A static Holstein distortion of the Hubbard model on the chain at n = 1

Spin-½ electrons move on an infinite one-dimensional lattice with sites A and B in each cell. Each cell's bonds, with the far end's cell offset in brackets, are A–B, B–A(1). Each site has two bonds.

  H = −Σ_bonds t T_ij + Σ_sites (U/2) q_i²,

with T_ij = Σ_σ (c†_iσ c_jσ + h.c.) and q_i = n_i − 1. Here t = 1 and U = 3. There is n = 1 electron per site, and e is the ground-state energy per site. A static distortion adds u n_i to H on A, and subtracts it on B, at an elastic cost Ku² per site, with |u| ≤ 4. For which K does the minimum of Φ = e(u) + Ku² provably lie at u ≠ 0, and where?

Bounds on e, Φ and |u| are rounded outwards (lower ones down, upper ones up), and the limits on K down. Gaps come from the printed numbers.

Lower bounds come from Anderson's argument. In a symmetry-averaged state equivalent terms have equal means, so one cell of H − μ Σ q_i has the same mean as any cluster operator h with the same total coefficient for each type of term. That mean is at least the lowest level of h over all particle numbers. All sites are equivalent. At u ≠ 0 only the symmetries that keep the distortion count, so some types split. The coefficients are optimized on the sites A0 B0 A1 B1, and then on A0 B0 A1 B1 A2 B2 A3, there with T_ij and S_i·S_j allowed on further pairs (S_i the spin at i), in 1 s a point. Sites are named by position, so B1 is site B of cell 1. Upper bounds are from matrix-product states of bond dimension up to 56. The gap between the two is given relative to the energy 0.6899 that the undistorted trial state gains over uncorrelated sites, filled at random so as to minimize just the on-site terms. At u = 0 these have energy 0.

At u = 0, with sites numbered from 1 as listed, the coefficients on four sites round to
  h = −(T_12 + T_34)/2 − T_23 + 0.31(q_1² + q_4²)/2 + 2.69(q_2² + q_3²)/2.
With 0, 1, 2, … electrons the lowest levels are about 3.00, 0.55, −1.08, −1.40, −1.629, −1.40, −1.08, 0.55, 3.00. The proved minimum gives e ≥ −1.6290/2 = −0.8145.

At u = 2, the coefficients on four sites, at μ = 0, round to
  h = −0.5 T_12 − T_23 − 0.5 T_34 + 0.19 q_1² + 1.31 q_3² + 1.32 q_2² + 0.18 q_4² + 0.14 q_1 + 1.86 q_3 − 1.87 q_2 − 0.13 q_4.
The levels are about 3.00, −0.51, −2.11, −2.53, −2.706, −2.53, −2.10, −0.49, 3.00. The proved minimum gives e ≥ −2.7060/2 = −1.3530.

The table's other lower bounds, including all those on 7 sites, come from separate certificates that are not shown. Unless stated otherwise, what follows uses the better lower bound in each row.
u | lower bound, 4 sites | lower bound, 7 sites | upper bound | gap
0 | −0.8145 | −0.7170 | −0.6899 | 3.9%
0.25 | −0.8222 | −0.7249 | – | –
0.5 | −0.8454 | −0.7483 | −0.7187 | 4.3%
1 | −0.9415 | −0.8483 | −0.8249 | 3.4%
1.5 | −1.1098 | −1.0309 | −1.0199 | 1.6%
2 | −1.3530 | −1.2957 | −1.2917 | 0.58%
2.5 | −1.6644 | −1.6268 | −1.6255 | 0.19%
3 | −2.0297 | −2.0061 | −2.0056 | 0.072%
4 | −2.8638 | −2.8542 | – | –

The lattice distorts if some trial state has Φ below the lower bound at u = 0:
  u = 0.5: (−0.7170 + 0.7187)/0.5² proves it for K < 0.006
  u = 1: (−0.7170 + 0.8249)/1² proves it for K < 0.107
  u = 1.5: (−0.7170 + 1.0199)/1.5² proves it for K < 0.134
  u = 2: (−0.7170 + 1.2917)/2² proves it for K < 0.143
  u = 2.5: (−0.7170 + 1.6255)/2.5² proves it for K < 0.145
  u = 3: (−0.7170 + 2.0056)/3² proves it for K < 0.143
So u ≠ 0 for every K < 0.145. The bound from four sites would reach K < 0.132. If the trial energy at u = 0 were exact, the limit would be 0.150.

A symmetry reverses u, and e is concave in u since H is linear in it. So between grid points e lies above the chords of the lower bounds. At K = 0.12 the best trial state has Φ ≤ −2.0056 + 0.12 × 3² ≤ −0.9256.
range of u | slope of the chord | Φ is at least | verdict
0 to 0.25 | −0.0316 | −0.7191 | excluded
0.25 to 0.5 | −0.0936 | −0.7198 | excluded
0.5 to 1 | −0.2 | −0.7317 | excluded
1 to 1.5 | −0.3652 | −0.7609 | excluded
1.5 to 2 | −0.5296 | −0.8157 | excluded
2 to 2.5 | −0.6622 | −0.8768 | excluded
2.5 to 3 | −0.7586 | −0.9261 | possible
3 to 4 | −0.8481 | −0.9603 | possible
Solving for the crossings, and rounding outwards, leaves 2.98 ≤ |u| ≤ 4.

At K = 0.08, u = 3 gives Φ ≤ −1.2856, which leaves 2.99 ≤ |u| ≤ 4. At K = 0.2, u = 0 gives Φ ≤ −0.6899, which leaves |u| ≤ 0.71. At K = 0.7, u = 0 gives Φ ≤ −0.6899, which leaves |u| ≤ 0.23.